Bounds along a uniform stretch of H₆⁴⁺ (triangle with its midpoints)

Two electrons move in the continuum around fixed nuclei: H(1), H(2) and H(3) form an equilateral triangle of side 2R, and H(4), H(5) and H(6) are the midpoints of the sides opposite them, in that order. In atomic units Ĥ = h₁ + h₂ + 1/r₁₂ + 12.2320…/R, with h = −∇²/2 − 1/r_H(1) − 1/r_H(2) − 1/r_H(3) − 1/r_H(4) − 1/r_H(5) − 1/r_H(6), and the last term of Ĥ is the Coulomb energy among the centres. The point group is D3h, with H(1) at (1.15, 0, 0)R and H(4) at (−0.58, 0, 0)R and the others placed by symmetry. Enclose the lowest singlet and triplet at R = 1.25, 2 and 3, and the two-electron levels between those sizes.

Bounds are rounded outwards (lower ones down, upper ones up), with a²L rounded down and the tangents' coefficients up. Gaps come from the printed numbers.

Certified lower bounds on the lowest few levels of h are:

R | 1a₁′ | 1e′ | 2e′ | 2a₁′ | 1a₂″
1.25 | −4.343 | −3.195 | −2.090 | −2.227 | −2.473
2 | −3.0402 | −2.4692 | −1.9031 | −1.9097 | −1.9026
3 | −2.2066 | −1.9202 | −1.6306 | −1.5998 | −1.4676

The electrons' repulsion is positive, so filling those levels gives a lower bound, called bare. Bazley's bound restores part of the repulsion, by the Cauchy–Schwarz inequality 1/r₁₂ ≥ (Q r₁₂ Q)⁻¹ on a set Q of orbital pairs. Correlated Gaussians give the upper bound. If that lies below Bazley's bound ρ on the next level of the same symmetry (or a later one, if several are treated together), their residual, weighted by the inverse kinetic energy, gives a third lower bound (Temple and Lehmann). The lowest singlet has no node and so is totally symmetric, while for other spins the lower bounds are taken over every symmetry and Gaussians are tried in the likeliest. The leading configurations' weights are uncertified. These first tables omit the Coulomb energy among the centres, and give in brackets the gap to the upper bound as a share of the trial function's mean electron repulsion W.

R | lowest singlet found | W | bare | Bazley | ρ | best enclosure
1.25 | ¹A₁′ (1a₁′)² 97% | 0.794 | −8.686 | −7.853 (4.3%) | −5.986 | [−7.8187287, −7.8187090] (0.0025%)
2 | ¹A₁′ (1a₁′)² 94% | 0.539 | −6.0804 | −5.4931 (3.3%) | −4.521 | [−5.4751744, −5.4751406] (0.0063%)
3 | ¹A₁′ (1a₁′)² 90%, (1e′)² 5% | 0.369 | −4.4132 | −3.9926 (2.7%) | −3.508 | [−3.9826157, −3.9825168] (0.027%)

R | lowest triplet found | W | bare | Bazley | ρ | best enclosure
1.25 | ³E′ 1a₁′ 1e′ 99% | 0.555 | −7.538 | −6.970 (1.5%) | −5.909 | [−6.961711, −6.961505] (0.037%)
2 | ³E′ 1a₁′ 1e′ 98% | 0.397 | −5.5094 | −5.0984 (1.4%) | −4.533 | [−5.093247, −5.092977] (0.068%)
3 | ³E′ 1a₁′ 1e′ 96% | 0.292 | −4.1268 | −3.8199 (1.8%) | −3.54 | [−3.815197, −3.814633] (0.19%)

R | triplet − singlet with Bazley's bounds | with the best
1.25 | [0.8487090, 0.891495] | [0.8569980, 0.8572237]
2 | [0.3767406, 0.400123] | [0.3818936, 0.3821974]
3 | [0.1626168, 0.177967] | [0.1673198, 0.1679827]

Scaling lengths by R turns R²Ĥ into a kinetic energy plus R times a fixed potential, so for the total energy R²E is concave. At each size a, adding the centres' unrounded energy gives totals L ≤ E ≤ U. Chords of a²L bound R²E from below, and the trial function, of kinetic energy T, gives the tangent a²T + a(U − T)R from above. U is raised by 0.0001, which covers the rounding of T for R ≥ a/2.

a | singlet [L, U] | T | a²L | tangent | halfway to the next size
1.25 | [1.9669, 1.9671] | 2.0789 | 3.0732 | 3.2483 − 0.1397R | E(1.625) ∈ [1.067, 1.135]
2 | [0.6408, 0.6410] | 1.2177 | 2.5632 | 4.8708 − 1.1534R | E(2.5) ∈ [0.273, 0.318]
3 | [0.0947, 0.0950] | 0.8510 | 0.8523 | 7.6590 − 2.2680R | —

a | triplet [L, U] | T | a²L | tangent | halfway to the next size
1.25 | [2.8239, 2.8243] | 2.5932 | 4.4123 | 4.0519 + 0.2889R | E(1.625) ∈ [1.610, 1.698]
2 | [1.0227, 1.0232] | 1.5430 | 4.0908 | 6.1720 − 1.0396R | E(2.5) ∈ [0.515, 0.572]
3 | [0.2621, 0.2629] | 1.0647 | 2.3589 | 9.5823 − 2.4054R | —